Free energy of the spin-½ Ising ferromagnet in a tilted field on the honeycomb lattice at T = 2

The infinite honeycomb lattice has sites A and B in each cell (x,y). The bonds are A–B, A–B(−1,0), A–B(0,−1) and their translates, where a bare letter means cell 0. Each site has Pauli matrices X, Y, Z, and H is the sum of −ZᵢZⱼ over bonds and −2 Xᵢ − Zᵢ over sites. Bound f = −T ln tr e^(−H/T) per site.

Bounds are rounded outwards (lower ones down, upper ones up). Gaps and their scale Δ come from the printed numbers, and Δ is rounded up.

Cover the lattice with copies of a tile of N sites. The product of their Gibbs states gives Nf ≤ −T ln tr e^(−H_tile/T) + ⟨cut bonds⟩ (Gibbs–Bogoliubov). For a lower bound, put bonds related by H's symmetries in one class, and divide each coupling in the tile by the share of its class that the tiles keep. H is then the mean of that tiling's symmetric images, and as f is concave in H, Nf is at least the scaled tile's free energy.

The tile 1 = A, 2 = B has these levels.
on ↑↑, ↑↓, ↓↑, ↓↓, [−3, −2, −2, 0; −2, 1, 0, −2; −2, 0, 1, −2; 0, −2, −2, 1] gives −4.806, −0.612, 1, 4.419
With them unrounded, the trace is e^(2.4032) + e^(0.306) + e^(−1/2) + e^(−2.21) ≈ 13.133, and the cut bonds add −0.4444, so f ≤ −2.7973. Scaling 1–2 by 3 makes the trace e^(3.034) + e^(1.02) + e^(−3/2) + e^(−2.55) ≈ 23.85, so f ≥ −3.1718.

The tile 1 = B(0,−1), 2 = A, 3 = B, 4 = A(0,1), repeated by (1,0) and (0,2), has these levels.
−10.096, −5.661, −5.180, −4.205, −3.386, −1.474, −0.646, −0.165, 0.245, 1, 2.017, 3.429, 4.070, 5.015, 6.142, 8.893
With them unrounded, the trace is e^(5.05) + e^(2.83) + e^(2.59) + e^(2.10) + e^(1.69) + … ≈ 206.49, and the cut bonds add −0.8716, so f ≤ −2.8830. Scaling 1–2, 2–3, 3–4 by 2 makes the trace e^(6.055) + e^(3.40) + e^(3.01) + e^(2.29) + e^(1.55) + … ≈ 499.69, so f ≥ −3.1070.

These are the bounds from the most compact tiles found, with times that leave out that search.
N | bonds kept | f ≥ | f ≤ | time
2 | 1 of 3 | −3.1718 | −2.7973 | <0.01 s
4 | 3 of 6 | −3.1070 | −2.8830 | <0.01 s
6 | 6 of 9 | −3.0643 | −2.9652 | 0.01 s
10 | 11 of 15 | −3.0644 | −2.9871 | 2 s

Now order the sites by y, then x, then letter. Give each a shield, a few earlier sites, and let h be its bonds to earlier sites plus its field. By strong subadditivity, f is at least the mean over sites of ⟨h⟩ − T[S(site and shield) − S(shield)]. Each term alone is at least −T ln λmax(R), where R is e^(−h/T) traced over the site.
A has the earlier neighbours B(−1,0), B(0,−1), and R has eigenvalues 3.386 (×3), 6.231. Its shield then grows by B(1,−1), B(2,−1).
B has the earlier neighbour A, and R has eigenvalues 3.086, 4.356. Its shield then grows by B(1,−1), B(−1,0), B(2,−1).
So −ln(6.231 × 4.356) gives f ≥ −3.31. The Markov entropy decomposition instead minimizes that mean over density matrices that agree wherever their images under H's symmetries overlap, with shields grown to k sites. Its gap to the best tiling's f ≤ −2.9871 is given relative to Δ = 1.66, the most that the best lower bound lets f lie below −T ln 2.
k | unknown averages | f ≥ | gap/Δ | time
1 | 20 | −3.0557 | 4.1% | 0.08 s
2 | 38 | −3.0461 | 3.6% | 0.09 s
3 | 112 | −3.0443 | 3.4% | 0.2 s
4 | 764 | −3.0443 | 3.4% | 4 s

These are some uncertified averages in the density matrices that attain those bounds, with a dash where none of them holds the sites.
average | k = 1 | k = 2 | k = 4
⟨ZZ⟩ on A, B | 0.679 | 0.683 | 0.684
⟨X⟩ on A | 0.494 | 0.493 | 0.493
⟨Z⟩ on A | 0.777 | 0.797 | 0.803
⟨ZZ⟩ on B(−1,0), B(0,−1) | 0.766 | 0.667 | 0.652
⟨ZZ⟩ on A, B(1,−1) | – | 0.749 | 0.648

For comparison, the high-temperature series −T ln 2 − (13/4)T⁻¹ − (3/2)T⁻² + (29/24)T⁻³ is no bound. It is set beside the bounds on f here.
T | k = 3 ≥ | tiles ≤ | series
8 | −5.974 | −5.948 | −5.973
4 | −3.659 | −3.611 | −3.660
2 | −3.045 | −2.987 | −3.235
1 | −3.000 | −2.960 | −4.235
1/2 | −3.001 | −2.961 | −3.180